Bounds along a uniform stretch of HeH₄⁴⁺ (trigonal bipyramid)

Two electrons move in the continuum around fixed nuclei: He and H(1) are the poles of a trigonal bipyramid with every edge R, and H(2), H(3) and H(4) go round its equator. In atomic units Ĥ = h₁ + h₂ + 1/r₁₂ + 13.2247…/R, with h = −∇²/2 − 2/r_He − 1/r_H(1) − 1/r_H(2) − 1/r_H(3) − 1/r_H(4), and the last term of Ĥ is the Coulomb energy among the centres. A third electron is also added, with its own h and repulsions. The point group is C3v, with He at (0, 0, 0.68)R, H(1) at (0, 0, −0.95)R and H(2) at (0.58, 0, −0.14)R and the others placed by symmetry. Enclose the lowest singlet, triplet, doublet and quartet at R = 1, 2 and 3, and the two-electron levels between those sizes.

Bounds are rounded outwards (lower ones down, upper ones up). Gaps come from the printed numbers.

Certified lower bounds on the lowest few levels of h are:

R | 1a₁ | 2a₁ | 1e | 3a₁
1 | −6.075 | −4.189 | −3.426 | −2.524
2 | −3.910 | −3.131 | −2.548 | −2.247
3 | −3.2278 | −2.4012 | −2.0376 | −1.8807

The electrons' repulsion is positive, so filling those levels gives a lower bound, called bare. Bazley's bound restores part of the repulsion, by the Cauchy–Schwarz inequality 1/r₁₂ ≥ (Q r₁₂ Q)⁻¹ on a set Q of orbital pairs. Correlated Gaussians give the upper bound. If that lies below Bazley's bound ρ on the next level of the same symmetry (or a later one, if several are treated together), their residual, weighted by the inverse kinetic energy, gives a third lower bound (Temple and Lehmann). The lowest singlet has no node and so is totally symmetric, while for other spins the lower bounds are taken over every symmetry and Gaussians are tried in the likeliest. The leading configurations' weights are uncertified. These first tables omit the Coulomb energy among the centres, and give in brackets the gap to the upper bound as a share of the trial function's mean electron repulsion W.

R | lowest singlet found | W | bare | Bazley | ρ | best enclosure
1 | ¹A₁ (1a₁)² 98% | 1.113 | −12.150 | −11.005 (4.9%) | −7.933 (above two levels) | [−10.950863, −10.950804] (0.0053%)
2 | ¹A₁ (1a₁)² 82%, 1a₁ 2a₁ 14% | 0.725 | −7.820 | −6.962 (5.4%) | −6.312 | [−6.923361, −6.922872] (0.067%)
3 | ¹A₁ (1a₁)² 67%, 1a₁ 2a₁ 30% | 0.709 | −6.4556 | −5.5069 (8.7%) | −5.196 | [−5.445905, −5.445243] (0.093%)

R | lowest triplet found | W | bare | Bazley | ρ | best enclosure
1 | ³A₁ 1a₁ 2a₁ 99% | 0.741 | −10.264 | −9.510 (1.6%) | −8.015 | [−9.498724, −9.498422] (0.041%)
2 | ³A₁ 1a₁ 2a₁ 98% | 0.466 | −7.041 | −6.561 (1.9%) | −5.748 | [−6.552538, −6.552243] (0.063%)
3 | ³A₁ 1a₁ 2a₁ 97% | 0.339 | −5.6290 | −5.2735 (3.0%) | −4.835 | [−5.263594, −5.263221] (0.11%)

R | lowest doublet found | W | bare | Bazley | ρ | best enclosure
1 | ²A₁ | 2.668 | −16.339 | −13.550 (3.6%) | −12.384 | [−13.4778, −13.4540] (0.89%)
2 | ²A₁ | 1.762 | −10.951 | −9.024 (4.4%) | −8.526 | [−8.9955, −8.9470] (2.8%)
3 | ²A₁ | 1.498 | −8.8568 | −7.179 (6.3%) | −6.845 | [−7.179, −7.084] (6.3%)

R | lowest quartet found | W | bare | Bazley | ρ | best enclosure
1 | ⁴E | 2.064 | −13.690 | −11.532 (1.6%) | −10.473 | [−11.5263, −11.4997] (1.3%)
2 | ⁴E | 1.367 | −9.589 | −8.168 (2.1%) | −7.491 | [−8.168, −8.1396] (2.1%)
3 | ⁴E | 1.001 | −7.6666 | −6.619 (2.1%) | −6.206 | [−6.619, −6.5982] (2.1%)

R | triplet − singlet with Bazley's bounds | with the best
1 | [1.440804, 1.506578] | [1.452080, 1.452441]
2 | [0.361872, 0.409757] | [0.370334, 0.371118]
3 | [0.171743, 0.243679] | [0.181649, 0.182684]

Scaling lengths by R turns R²Ĥ into a kinetic energy plus R times a fixed potential, so for the total energy R²E is concave. At each size a, adding the centres' unrounded energy gives totals L ≤ E ≤ U. Chords of a²L bound R²E from below, and the trial function, of kinetic energy T, gives the tangent a²T + a(U − T)R from above. U is raised by 0.0001, which covers the rounding of T for R ≥ a/2.

a | singlet [L, U] | T | a²L | tangent | halfway to the next size
1 | [2.2738, 2.2741] | 3.8173 | 2.2738 | 3.8173 − 1.5432R | E(1.5) ∈ [0.22, 0.67]
2 | [−0.3110, −0.3103] | 2.5034 | −1.2440 | 10.0136 − 5.6274R | E(2.5) ∈ [−0.85, −0.64]
3 | [−1.0377, −1.0368] | 2.5325 | −9.3393 | 22.7925 − 10.7079R | —

a | triplet [L, U] | T | a²L | tangent | halfway to the next size
1 | [3.7260, 3.7265] | 4.7545 | 3.7260 | 4.7545 − 1.0280R | E(1.5) ∈ [0.88, 1.39]
2 | [0.0598, 0.0603] | 2.9415 | 0.2392 | 11.7660 − 5.7624R | E(2.5) ∈ [−0.60, −0.42]
3 | [−0.8554, −0.8548] | 2.5114 | −7.6986 | 22.6026 − 10.0986R | —